Ground state of a quantum tree with seven Dirichlet ends

The wires are AB, BD, EF, FG, FH, HI, DO, EO, FO of length 1; AC, CE, HJ, AO, BO, CO, DO of length 2. On each, the Hamiltonian is −d²/dx². At an end marked O, ψ = 0. At the vertices A to J, ψ is continuous and its outgoing slopes add up to zero. Bound the lowest level λ₁.

Bounds are rounded outwards (lower ones down, upper ones up), and the tabulated energies are rounded up. Gaps come from the printed bounds.

The total length is 23, and cutting FG, FH, HI or HJ would isolate a part from O, so rearrangement onto an interval with one free end gives λ₁ ≥ π²/2116 ≥ 0.00466.

The torsion function w solves −w″ = 1. Its vertex values, named after the vertices, obey Σ(own − neighbour's)/ℓ = Σℓ/2, summed over a vertex's wires, of lengths ℓ:

4A − 2B − C = 5
−2A + 5B − 2D = 4
−A + 3C − E = 6
−2B + 5D = 4
−C + 5E − 2F = 4
−E + 4F − G − H = 2
−2F + 2G = 1
−2F + 5H − 2I − J = 4
−2H + 2I = 1
−H + J = 2

So (A, B, C, D, E, F, G, H, I, J) = (994, 804, 1128, 520, 902, 1195, 1319, 2063, 2187, 2559)/248.

wire | ℓ | w, with x from the first end | maximum | ∫w | ∫w²
AB | 1 | 497/124 − 33x/124 − x²/2 | 4.008 at A | 89/24 | 13.80
AC | 2 | 497/124 + 315x/248 − x²/2 | 4.815 at x = 315/248 | 9.22312 | 42.63
BD | 1 | 201/62 − 20x/31 − x²/2 | 3.242 at B | 2.75269 | 7.69
CE | 2 | 141/31 + 135x/248 − x²/2 | 4.697 at x = 135/248 | 8.85215 | 39.36
EF | 1 | 451/124 + 417x/248 − x²/2 | 4.819 at F | 4.31116 | 18.70
FG | 1 | 1195/248 + x − x²/2 | 5.319 at G | 5.15188 | 26.56
FH | 1 | 1195/248 + 4x − x²/2 | 8.319 at H | 6.65188 | 45.27
HI | 1 | 2063/248 + x − x²/2 | 8.819 at I | 8.65188 | 74.88
HJ | 2 | 2063/248 + 2x − x²/2 | 10.3185 at J | 19.30376 | 187.03
AO | 2 | 497/124 − 249x/248 − x²/2 | 4.008 at A | 4.67473 | 13.65
BO | 2 | 201/62 − 77x/124 − x²/2 | 3.242 at B | 3.90860 | 9.43
CO | 2 | 141/31 − 79x/62 − x²/2 | 141/31 at C | 5.21505 | 17.09
DO | 2 | 65/31 − 3x/62 − x²/2 | 65/31 at D | 2.76344 | 4.60
DO | 1 | 65/31 − 99x/62 − x²/2 | 65/31 at D | 1.13172 | 1.65
EO | 1 | 451/124 − 389x/124 − x²/2 | 3.637 at E | 1.90188 | 4.72
FO | 1 | 1195/248 − 1071x/248 − x²/2 | 4.819 at F | 2.49261 | 8.15

For a positive function, the least value of −w″/w is a lower bound (Barta), so λ₁ ≥ 1/max w ≥ 0.09691. As a trial state, w gives λ₁ ≤ ∫w/∫w² ≈ 90.69/515.2, at most 0.1761.

Grounding one more vertex (ψ = 0 there) gives a lowest level of at most λ₂. The new torsion function peaks at 223/22 for A, 10.24 for B, 39/4 for C, 247/24 for D, 17/2 for E, 11/2 for F, 8.247 for G, 4.435 for H, 4.843 for I and 4.599 for J. With H grounded it has A = 2597/677, B = 6418/2031, C = 8173/2031, D = 4192/2031, E = 1514/677, F = 6413/4062, G = 4222/2031, I = 1/2, J = 2 and peaks on AC, so Barta gives λ₂ ≥ 0.225.

With more digits, the energy of w is 90.6949/515.211 ≈ 0.176034, and its variance is 23/515.211 − 0.176034² ≈ 0.013654. Temple's bound is 0.176034 − 0.013654/(0.225 − 0.176034), which leaves nothing. Each further step solves −v″ = w and replaces w by v. The table gives its energy and variance, and Temple's bound both with λ₂ ≥ 0.225 and with λ₂ ≥ 0.32, which an exact count of levels proves.

step | upper | variance | lower, with 0.225 | with 0.32 | smaller gap/upper | time so far
1 | 0.17604 | 0.013654 | no bound | 0.0811 | 54% | <1 ms
2 | 0.14374 | 0.00142 | 0.1262 | 0.1356 | 5.7% | 2 ms
3 | 0.1375 | 0.000259 | 0.1345 | 0.1360 | 1.1% | 4 ms
4 | 0.136342 | 4.7×10⁻⁵ | 0.13581 | 0.13608 | 0.19% | 6 ms

With the bound on λ₂ at 2.35 times the last energy, this converges slowly. On a wire of length ℓ, a solution of energy k² is fixed by its end values, which allows an exact count. The number of levels below k² is Σ⌊kℓ/π⌋ plus the number of negative Gaussian pivots of the vertex matrix with diagonal Σ cot kℓ and off-diagonals −1/sin kℓ.

Here every kℓ is below π, so only the pivots count.

k | pivots, A to J | count
0.3688 | 4.79, 4.67, 2.68, 4.53, 5.43, 8.93, 1.73, 4.98, 1.04, 0.00058 | 0
0.3689 | 4.79, 4.67, 2.68, 4.53, 5.43, 8.93, 1.73, 4.98, 1.04, −3.6×10⁻⁶ | 1

The count alone gives 0.136013 ≤ λ₁ ≤ 0.136088. The iteration's best lower bound is sharper, so in all 0.13608 ≤ λ₁ ≤ 0.136088.